⁵⁷Ca in the f7/2–p3/2–p1/2–f5/2 shell model with a Gaussian force, spin 1/2

⁵⁷Ca is modelled as 17 neutrons outside an inert ⁴⁰Ca core, in the finite basis of the orbits 0f7/2, 1p3/2, 1p1/2 and 0f5/2 at ε = 0, 2.1, 4 and 6.5 MeV. They interact only through the force v exp(−r₁₂²/(0.6 b)²), for oscillator orbitals of length b, with v = −48 MeV in spin singlets and −12 MeV in triplets. Bound E, the lowest of the 12 levels with spin I = 1/2.

Bounds are rounded outwards (lower ones down, upper ones up). Gaps come from the printed numbers, and each set of other percentages is rounded to sum to 100%, counting any unlisted rest.

Some diagonal elements of the interaction V, in MeV:
p3/2–p3/2, J = 0, 2: −1.07, −0.33
p3/2–p1/2, J = 1, 2: −0.08, −0.58
p3/2–f5/2, J = 1…4: −0.11, −0.15, −0.05, −0.40
p1/2–p1/2, J = 0: −0.58
p1/2–f5/2, J = 2, 3: −0.37, −0.06
f5/2–f5/2, J = 0, 2, 4: −1.16, −0.34, −0.16
Between J = 0 pairs in f7/2, p3/2, p1/2, f5/2, V ≈ [−1.48, −0.53, −0.36, −1.13; −0.53, −1.07, −0.70, −0.44; −0.36, −0.70, −0.58, −0.33; −1.13, −0.44, −0.33, −1.16].

Average over all determinants of (f7/2)⁸ (p3/2)⁴ (p1/2)² (f5/2)³. Pair counts times means of the unrounded V are 28·(−0.2963) for f7/2–f7/2, 32·(−0.1994) for f7/2–p3/2, 16·(−0.2114) for f7/2–p1/2, 24·(−0.3170) for f7/2–f5/2, 6·(−0.4538) for p3/2–p3/2, 8·(−0.3926) for p3/2–p1/2, 12·(−0.2087) for p3/2–f5/2, 1·(−0.5761) for p1/2–p1/2, 6·(−0.1927) for p1/2–f5/2 and 3·(−0.2880) for f5/2–f5/2. With Σε = 35.9, this centroid, taken without regard to spin, is −0.73.

H is the sum over 136 pairs of V + (ε₁ + ε₂)/16, whose lowest eigenvalues are at least −2.663 (J = 0), −1.302 (J = 2), −0.829 (J = 4), −0.757 (J = 0) and −0.592 (J = 6). So E ≥ 136·(−2.663) ≥ −362.17. By Sasaki's bound one pair state holds at most (17 − 1)/2 = 8 pairs, so filling the multiplets gives E ≥ 8·(−2.663) + 40·(−1.302) + 72·(−0.829) + 8·(−0.757) + 8·(−0.592) ≥ −143.87.

Minimizing ⟨H⟩ over two-body density matrices that obey necessary conditions gives a lower bound. Coupled to good angular momentum, the matrix has 94 entries, with ⟨I²⟩ = 3/4. D, Q and G require ⟨O†O⟩ ≥ 0 for O = aa, a†a† and a†a, and T1 and T2 require ⟨O†O + OO†⟩ ≥ 0 for a†a†a† and a†a†a, in blocks labelled by the rank of O. Where a row's optimum clearly violates a block not yet imposed, one is named.
conditions | blocks, largest size | E ≥ | gap | violated eigenvalue | time
D | 7, 8 | −223.77 | 7559% | G(1): −15 | 30 ms
DQ | 14, 8 | −2.60 | 112% | G(3): −0.23 | 40 ms
DG | 15, 13 | −2.23 | 99% | Q(0): −0.082 | 70 ms
DQG | 22, 13 | −1.92 | 89% | T1(3/2): −0.11 | 0.1 s
+T1 | 31, 28 | −1.50 | 75% | T2(5/2): −0.017 | 0.2 s
+T2 | 41, 89 | −1.42 | 72% | – | 2 s
From above, diagonalization (145 states, 0.1 s) gives 0.72. So −1.42 ≤ E ≤ 0.72 MeV, with the lower bound from the +T2 row, whose own certificate isn't printed. Gaps to that upper bound are shares of 2.97 MeV, the depth of V's lowest eigenvalue.

In the trial state, the DQG certificate's squares make up its gap of 2.64 MeV (G 91%, Q 9%). Of its 8 G blocks, these matter most. Listed, from unrounded values, are the lowest eigenvalue at the DQ optimum, the MeV lost if the block is dropped, its squares' value in the trial state, and the main transitions in its leading square.
block | eigenvalue | loss | value | transitions
(3) | −0.23 | 0.093 | 1.43 | 35% f7/2→f7/2, 28% p1/2→f7/2, 9% f7/2→p1/2
(1) | −0.03 | 0.060 | 0.62 | 53% f7/2→f7/2, 39% f5/2→f7/2
(2) | −0.03 | 0.0089 | 0.32 | 51% f5/2→f7/2, 32% f5/2→p3/2, 6% f5/2→p1/2

The orbits' occupations (uncertified), and the number of pairs in the fullest J = 0 state:
optimum | f7/2 | p3/2 | p1/2 | f5/2 | pairs
DQ | 7.94 | 3.96 | 1.95 | 3.15 | 1.86
DQG | 7.98 | 3.99 | 1.98 | 3.05 | 1.32
+T1 | 7.93 | 3.91 | 1.85 | 3.31 | 1.47
+T2 | 7.93 | 3.91 | 1.83 | 3.32 | 1.50
diagonalization | 7.98 | 3.98 | 1.01 | 4.02 | 1.35

The lowest level of each of these spins, with the same H, has these two lower bounds and upper bound:
I | DQG | +T2 | E ≤
1/2 | −1.92 | −1.42 | 0.72
3/2 | −1.80 | −1.46 | −0.83
5/2 | −1.59 | −1.36 | −1.30
7/2 | −1.28 | −1.00 | 1.55
9/2 | −0.87 | −0.53 | −0.51
11/2 | −0.01 | 1.04 | 3.45
13/2 | 2.45 | 3.02 | 5.54
These figures can't order I = 1/2 or 3/2 against I = 5/2. Above the I = 5/2 level, I = 9/2 lies at 0.77 to 0.85, I = 7/2 lies at 0.30 to 2.91 and I = 11/2 lies at 2.34 to 4.81 MeV, and I = 13/2 lies above it too.